Completing the square for a Coulomb-plus-linear potential in two dimensions

(a) A particle in two dimensions has H = −∇² + V with V = 4r − 2/r (ħ²/2m = 1). E₀ is its lowest energy with angular momentum ℓ = 3. Bound E₀ from below by factorizing H, and from above by a trial state.
(b) As in (a), with V = 4r − 6/r.
(c) As in (a), with V = 4r − 16/r.

Bounds are rounded outwards (lower ones down, upper ones up). Gaps, and the percentages by which bounds miss, come from the rounded numbers as printed.

(a) Writing ψ = r³e^(3iθ)f(r) makes f a radial function in 8 dimensions, with ∇²f = f″ + 7f′/r and weight r⁷.

For real W(r), integrating ‖f′ + Wf‖² by parts gives H = A†A + U, with A = d/dr + W and U = V + div W − W², where div W = W′ + 7W/r (it is enough to treat f that vanish near r = 0). As A†A ≥ 0, E₀ ≥ inf U, and a number lies under U if the difference can be written with no negative term.

With W = a, U = 4r − a² + (7a − 2)/r, and inf U is largest near a = 2.01. For W = 2,
  div W = 14/r and W² = 4
  U = 4r − 4 + 12/r
  r(U − 59/6) = 4r² − 83r/6 + 12 = 4(r − 83/48)² + 23/576 ≥ 0
so E₀ ≥ 59/6 > 9.833.

Upper bound. The mean energy of any trial state is at least E₀. The state f = e^(−a²r²/2) has ⟨rⁿ⁺²⟩/⟨rⁿ⟩ = (n + 8)/(2a²) and ⟨r⟩ = 35√π/(32a), and kinetic energy 4a². So ⟨H⟩ = 4a² + 35√π/(8a) − 5√π·a/8, which has a minimum near a = 1.04, and a = 17/16 gives E₀ ≤ 289/64 + 70√π/17 − 85√π/128 < 10.637.

A more flexible state does better. Take f = (1 − r/5)φ with φ = r^(3/2) e^(−13r/5), so that f′/φ = 13r/25 − 31/10 + 3/(2r). Averaging over the normalized φ², ⟨rⁿ⁺¹⟩/⟨rⁿ⟩ = 5(n + 11)/26, so ⟨1/r²⟩ = 338/1125, ⟨1/r⟩ = 13/25, ⟨r⟩ = 55/26, ⟨r²⟩ = 825/169 and ⟨r³⟩ = 4125/338. Then
  norm = ⟨r²/25 − 2r/5 + 1⟩ = 33/169 − 11/13 + 1 = 59/169
  kinetic = ⟨169r²/625 − 403r/125 + 1117/100 − 93/(10r) + 9/(4r²)⟩ = 33/25 − 341/50 + 1117/100 − 1209/250 + 169/250 = 151/100
  potential = ⟨4r³/25 − 8r²/5 + 98r/25 + 4/5 − 2/r⟩ = 330/169 − 1320/169 + 539/65 + 4/5 − 26/25 = 9271/4225
and E₀ ≤ (151/100 + 9271/4225)/(59/169) = 62603/5900 < 10.611.

So 9.833 ≤ E₀ ≤ 10.611, a gap of 18% of the kinetic energy (4.31). Numerically (uncertified) E₀ ≈ 10.6008. On the same scale the lower bound misses it by 18%, and the upper bounds 10.637 and 10.611 by 0.84% and 0.24%. In the numerical state, ⟨A†A⟩ makes up 18% of E₀ − 59/6 and ⟨U − 59/6⟩ the other 82%.

(b) With W = a, U = 4r − a² + (7a − 6)/r, and inf U is largest near a = 2.25. For W = 7/3,
  div W = 49/(3r) and W² = 49/9
  U = 4r − 49/9 + 31/(3r)
  r(U − 37/5) = 4r² − 578r/45 + 31/3 = 4(r − 289/180)² + 179/8100 ≥ 0
so E₀ ≥ 37/5 = 7.4.

Upper bound. Take f = φ = r^(3/2) e^(−13r/4), so that f′/φ = 3/(2r) − 13/4. Averaging over the normalized φ², ⟨rⁿ⁺¹⟩/⟨rⁿ⟩ = 2(n + 11)/13, so ⟨1/r²⟩ = 169/360, ⟨1/r⟩ = 13/20 and ⟨r⟩ = 22/13. Then
  kinetic = ⟨169/16 − 39/(4r) + 9/(4r²)⟩ = 169/16 − 507/80 + 169/160 = 169/32
  potential = ⟨4r − 6/r⟩ = 88/13 − 39/10 = 373/130
and E₀ ≤ 169/32 + 373/130 = 16953/2080 < 8.151.

So 7.400 ≤ E₀ ≤ 8.151, a gap of 14% of the kinetic energy (5.32). Numerically (uncertified) E₀ ≈ 8.1339. On the same scale the lower bound misses it by 14%, and the upper by 0.32%. In the numerical state, ⟨A†A⟩ makes up 16% of E₀ − 37/5 and ⟨U − 37/5⟩ the other 84%.

(c) With W = a, U = 4r − a² + (7a − 16)/r, and inf U is largest near a = 3.04. For W = 3,
  div W = 21/r and W² = 9
  U = 4r − 9 + 5/r
  r(U + 1/9) = 4r² − 80r/9 + 5 = 4(r − 10/9)² + 5/81 ≥ 0
so E₀ ≥ −1/9 > −0.12.

Upper bound. Take f = φ = √r·e^(−7r/2), so that f′/φ = 1/(2r) − 7/2. Averaging over the normalized φ², ⟨rⁿ⁺¹⟩/⟨rⁿ⟩ = (n + 9)/7, so ⟨1/r²⟩ = 7/8, ⟨1/r⟩ = 7/8 and ⟨r⟩ = 9/7. Then
  kinetic = ⟨49/4 − 7/(2r) + 1/(4r²)⟩ = 49/4 − 49/16 + 7/32 = 301/32
  potential = ⟨4r − 16/r⟩ = 36/7 − 14 = −62/7
and E₀ ≤ 301/32 − 62/7 = 123/224 < 0.55.

So −0.12 ≤ E₀ ≤ 0.55, a gap of 7.0% of the kinetic energy (9.59). Numerically (uncertified) E₀ ≈ 0.534. On the same scale the lower bound misses it by 6.8%, and the upper by 0.17%. In the numerical state, ⟨A†A⟩ makes up 9% of E₀ + 1/9 and ⟨U + 1/9⟩ the other 91%.